A Delsarte–Yudin test of an extended cyclic code of length 32 and dimension 11 over GF(2) as a ground state of 1/r on S³¹

N = 2048 classical particles lie on the unit sphere in ℝ³², and r is the chord between two. The energy E sums 1/r over all 2096128 pairs, and E₀ is its minimum. The candidate is the sequences of length 31 over GF(2) that obey the linear recurrence with characteristic polynomial z¹¹ + z¹⁰ + z⁹ + z⁶ + z⁵ + 1, each followed by its sum, with each symbol replaced by ±1 and the whole vector normalized.

Bounds are rounded outwards (lower ones down, upper ones up). Unlike other decimals, differences from a bound (also as percentages) use its printed value, and shares of the slack are rounded so that they add up.

Words that differ in w places have the inner product 1 − (1/16)w. The code is linear, and listing it gives each word's partners as 496 at w = 12, 1054 at w = 16, 496 at w = 20, 1 at w = 32.

With t = x·y = 1 − r²/2, a pair has f(t) = 1/(2 − 2t)^(1/2). The zonal polynomials of S³¹ are P₁ = t, P₂ = (32t² − 1)/31, P₃ = (34t³ − 3t)/31, P₄ = (408t⁴ − 68t² + 1)/341, P₅ = (456t⁵ − 120t³ + 5t)/341, P₆ = (3648t⁶ − 1368t⁴ + 108t² − 1)/2387, … Decimals are calculated from unrounded values, and then rounded.
t | partners n | f | P₂ | P₃ | P₄ | P₅
−1 | 1 | 0.5 | 1 | −1 | 1 | −1
−1/4 | 496 | 0.63245553 | 1/31 | 7/992 | −53/10912 | 23/43648
0 | 1054 | 0.70710678 | −1/31 | 0 | 1/341 | 0
1/4 | 496 | 0.81649658 | 1/31 | −7/992 | −53/10912 | −23/43648
So E/N = ½ Σ n f = 732.2354. The candidate's structure factors S_k = 1 + Σ n P_k are S₁ = 0, S₂ = 0, S₃ = 0, S₄ = 3/11, S₅ = 0, S₆ = 323/154, so it's a 3-design. Any configuration's S_k are sums of squares, and for h = Σ c_k P_k,
2E/N = 2048c₀ − h(1) + Σ n (f − h) + Σ_(k≥1) c_k S_k.
A bound needs h ≤ f and c₁, c₂, … ≥ 0.

Interpolating f at its own −1, −1/4, −1/4, 0, 0, 1/4, 1/4 gives Newton coefficients 0.5, 0.17660738, 0.10183312, 0.08065802, 0.068551743, 0.078357889, 0.0926669, and h = 0.71597923 + 0.3753734 P₁ + 0.2923579 P₂ + 0.24747608 P₃ + 0.19909528 P₄ + 0.14521778 P₅ + 0.060634839 P₆. It proves E₀/N ≥ 732.1446, and misses the candidate by (c₄S₄ + c₆S₆)/2 ≈ 0.091.

In an ideal 5-design, the 2047 partners would have Σt = −1, Σt² = 63, Σt³ = −1, Σt⁴ = 79/17, Σt⁵ = −1. Gauss quadrature puts them at the roots of 102t³ + 34t² − 7t − 1, that is at −0.4388, −0.1058, 0.2112, with weights 80.24, 1202.67, 764.09. Let h touch f nearby. The divided differences of f at −3/7, −3/7, −1/7, −1/7, 1/5, 1/5 are
order 0: 0.59160798, 0.59160798, 0.66143783, 0.66143783, 0.79056942, 0.79056942
order 1: 0.20706279, 0.24440447, 0.28937905, 0.3766338, 0.49410588
order 2: 0.13069588, 0.15741102, 0.25449301, 0.34262692
order 3: 0.093502974, 0.15444863, 0.25705725
order 4: 0.09695899, 0.16324099
order 5: 0.10544863
Newton's products expand as
t + 3/7 = 3/7 + P₁
(t + 3/7)² = 337/1568 + (6/7) P₁ + (31/32) P₂
(t + 3/7)²(t + 1/7) = 631/10976 + (657/1666) P₁ + (31/32) P₂ + (31/34) P₃
(t + 3/7)²(t + 1/7)² = 53647/2612288 + (996/5831) P₁ + (5611/9408) P₂ + (124/119) P₃ + (341/408) P₄
(t + 3/7)²(t + 1/7)²(t − 1/5) = 16073/13061440 + (105097/4898040) P₁ + (14601/109760) P₂ + (69781/158270) P₃ + (3751/4760) P₄ + (341/456) P₅
So h = 0.71593514 + 0.37478574 P₁ + 0.28904717 P₂ + 0.23277775 P₃ + 0.16413298 P₄ + 0.078855228 P₅. The slack f − h = (t + 3/7)²(t + 1/7)²(t − 1/5)² f⁽⁶⁾(ξ)/720 is nonnegative, like every derivative of f. Hence E₀/N ≥ (2048c₀ − h(1))/2 ≈ (2048 × 0.71593514 − 1.855534)/2, and
732.1898 ≤ E₀/N ≤ 732.2354.

These bounds differ by 0.0456, which is 7.7% of the 0.590 saved over random positions. Of the slack, 19.0% comes from t = −1, 3.1% from t = −1/4, 16.7% from t = 0, 12.1% from t = 1/4 and 49.1% from S₄.

Lower degrees give 723.5 (degree 1, contacts at −0.0005), 728.2 (degree 2, contacts at −1, 0.03), 731.97 (degree 3, contacts at −0.183, 0.168) and 732.12 (degree 4, contacts at −1, −0.157, 0.187).